When does the cut and shifted Coulomb potential first bind in four dimensions, ℓ = 0? Pointwise and averaged bounds

Take H = −∇² − g v(r) (ħ = 1, mass ½) in the continuum in four dimensions, with v(r) = 1/r − 1 for r < 1 and v = 0 beyond. Bound states with ℓ = 0 appear at g = g₁, g₂, …. Write the radial function at zero energy as f, and bound g₁ by iterating from f₀ = 1 − 2r/3. Compare the start 1 − r²/2, and the case of ℓ = 1.

Bounds are rounded outwards (lower ones down, upper ones up), and Temple's parameter ρ is rounded down. Errors and gaps come from the printed numbers.

Let h = Gf be the bounded solution of −h″ − 3h′/r = v f on r ≤ 1 with h′(1) = −2h(1), which joins on to the radial function 1/r² outside. G has a positive kernel and eigenvalues 1/gⱼ, so g₁ lies between the extremes of f/Gf for any positive f (Collatz–Wielandt). Put fₙ₊₁ = Gfₙ.

v f₀ = 1/r − 5/3 + 2r/3
f₁ = 7/36 − r/3 + 5r²/24 − 2r³/45
f₀/f₁ has its minimum 1/(7/36) = 36/7 ≈ 5.1429 at r = 0, and has its maximum (1/3)/(1/40) = 40/3 ≈ 13.333 at r = 1.
v f₁ = 7/(36r) − 19/36 + 13r/24 − 91r²/360 + 2r³/45
f₂ = 409/14400 − 7r/108 + 19r²/288 − 13r³/360 + 91r⁴/8640 − 2r⁵/1575
f₁/f₂ has its minimum (7/36)/(409/14400) = 2800/409 ≈ 6.8460 at r = 0, and has its maximum (1/40)/(41/15120) = 378/41 ≈ 9.2195 at r = 1.
v f₂ = 409/(14400r) − 4027/43200 + 113r/864 − 49r²/480 + 403r³/8640 − 3569r⁴/302400 + 2r⁵/1575
f₃ = 31379/8467200 − 409r/43200 + 4027r²/345600 − 113r³/12960 + 49r⁴/11520 − 403r⁵/302400 + 3569r⁶/14515200 − 2r⁷/99225
f₂/f₃ has its minimum (409/14400)/(31379/8467200) = 240492/31379 ≈ 7.6641 at r = 0, and has its maximum (41/15120)/(923/2903040) = 7872/923 ≈ 8.5287 at r = 1. Then f₄ is found in the same way, but not written out.

G is symmetric, so aᵢ₊ⱼ = ∫₀¹ r³ v fᵢ fⱼ dr depends only on i + j, and each aₖ/aₖ₊₁ is a Rayleigh quotient above g₁.
a₀ = 1/3 − 7/12 + 16/45 − 2/27 = 17/540 ≈ 0.03148148
a₁ = 7/108 − 71/432 + 193/1080 − 221/2160 + 23/756 − 1/270 = 1/280 ≈ 0.003571429, a₀/a₁ = 238/27 ≈ 8.814815
a₂ = 138493/326592000 ≈ 0.0004240551, a₁/a₂ = 1166400/138493 ≈ 8.422086
a₃ = 4891/95800320 ≈ 0.00005105411, a₂/a₃ = 3046846/366825 ≈ 8.305993
a₄ ≈ 6.174864×10⁻⁶, a₃/a₄ ≈ 8.268054

Temple's inequality needs a number ρ ≤ g₂. Here Tr G = ∫₀¹ r v dr/2 = 1/4 = 0.25, so g₁ ≤ a₁/a₂ ≤ 8.423 gives g₂ ≥ 1/(1/4 − 1/8.423) ≥ 7.61, which is no use, being below g₁. Likewise Tr G² = 5/288 ≈ 0.017361 gives g₂ ≥ 17.4. With ρ = 17.4, g₁ ≥ (ρaₖ₊₁ − aₖ)/(ρaₖ₊₂ − aₖ₊₁) if the numerator is positive, and k = 0 gives about 0.0306614/0.00380713. The row for fₙ gives the extremes of fₙ₋₁/fₙ, and then Temple's lower and Rayleigh's upper bound from the unrounded moments up to a₂ₙ, each pair with its relative gap.

iterate | least ratio | greatest | gap/g₁ | Temple | Rayleigh | gap/g₁
f₁ | 5.14 | 13.34 | 99% | 8.05 | 8.43 | 4.6%
f₂ | 6.84 | 9.22 | 29% | 8.233 | 8.269 | 0.44%
f₃ | 7.66 | 8.53 | 11% | 8.2465 | 8.2507 | 0.051%
f₄ | 8.01 | 8.340 | 4.0% | 8.24796 | 8.24847 | 0.0062%

A validated node count gives 8.248162 < g₁ < 8.248163, and g₂ ≈ 23.26. Measured from the middle of that interval, the last step divided the least ratio's error by 2.5 and Rayleigh's by 8.3. Knowing g₂ ≥ 23.2 would raise Temple's bound at f₂ to 8.2470, and cut its error from 0.18% to 0.014%.

Starting instead from f₀ = 1 − r²/2:
v f₀ = 1/r − 1 − r/2 + r²/2
f₁ = 11/48 − r/3 + r²/8 + r³/30 − r⁴/48
f₀/f₁ has its minimum 1/(11/48) = 48/11 ≈ 4.3636 at r = 0, and has its maximum (1/2)/(1/30) = 15 at r = 1. Indeed f₀ − (48/11)f₁ = r(160 − 115r − 16r² + 10r³)/110 ≥ 0.
v f₁ = 11/(48r) − 9/16 + 11r/24 − 11r²/120 − 13r³/240 + r⁴/48
f₂ = 169/4800 − 11r/144 + 9r²/128 − 11r³/360 + 11r⁴/2880 + 13r⁵/8400 − r⁶/2304
f₁/f₂ has its minimum (11/48)/(169/4800) = 1100/169 ≈ 6.5089 at r = 0, and has its maximum (1/30)/(283/80640) = 2688/283 ≈ 9.4982 at r = 1.
a₀ = 1/3 − 1/4 − 1/5 + 1/6 + 1/28 − 1/32 = 61/1120 ≈ 0.05446429
a₁ = 11/144 − 9/64 + 11/160 + 91/2880 − 17/420 + 1/120 + 13/4320 − 1/960 = 359/60480 ≈ 0.005935847, a₀/a₁ = 3294/359 ≈ 9.175487
a₂ = 555701/798336000 ≈ 0.0006960741, a₁/a₂ = 4738800/555701 ≈ 8.527607
So a₁/a₂ gives g₁ ≤ 8.53, an error of 3.4% instead of 2.2%, and f₁/f₂ lies between 6.50 and 9.50, a gap of 36% instead of 29%.

For ℓ = 1, the radial function is r f, −h″ − 5h′/r = v f with h′(1) = −4h(1), and aᵢ₊ⱼ = ∫₀¹ r⁵ v fᵢ fⱼ dr. From f₀ = 1 − 4r/5:
v f₀ = 1/r − 9/5 + 4r/5
f₁ = 11/120 − r/5 + 3r²/20 − 4r³/105
f₀/f₁ has its minimum 1/(11/120) = 120/11 ≈ 10.909 at r = 0, and has its maximum (1/5)/(1/280) = 56 at r = 1.
v f₁ = 11/(120r) − 7/24 + 7r/20 − 79r²/420 + 4r³/105
f₂ = 97/16800 − 11r/600 + 7r²/288 − r³/60 + 79r⁴/13440 − 4r⁵/4725
f₁/f₂ has its minimum (11/120)/(97/16800) = 1540/97 ≈ 15.876 at r = 0, and has its maximum (1/280)/(67/604800) = 2160/67 ≈ 32.239 at r = 1.
a₀ = 1/5 − 13/30 + 8/25 − 2/25 = 1/150 ≈ 0.006666667
a₁ = 11/600 − 73/1200 + 1/12 − 983/16800 + 11/525 − 8/2625 = 19/84000 ≈ 0.0002261905, a₀/a₁ = 560/19 ≈ 29.47368
a₂ = 743/87318000 ≈ 8.509128×10⁻⁶, a₁/a₂ = 39501/1486 ≈ 26.58210
a₃ ≈ 3.3410211×10⁻⁷, a₂/a₃ = 43272320/1699043 ≈ 25.46864
a₄ ≈ 1.3375508×10⁻⁸, a₃/a₄ ≈ 24.97865
Tr G³ = 43/537600 ≈ 0.000079985 and g₁ ≤ a₁/a₂ ≤ 26.59 allow ρ = 33.4. Temple's quotient at f₂ is about (2.64988×10⁻⁶)/(1.12640×10⁻⁷), so the moments give 23.52 ≤ g₁ ≤ 24.98, while f₁/f₂ lies between 15.8 and 32.3. These gaps are 6.0% and 67% of the node count's g₁ ≈ 24.52.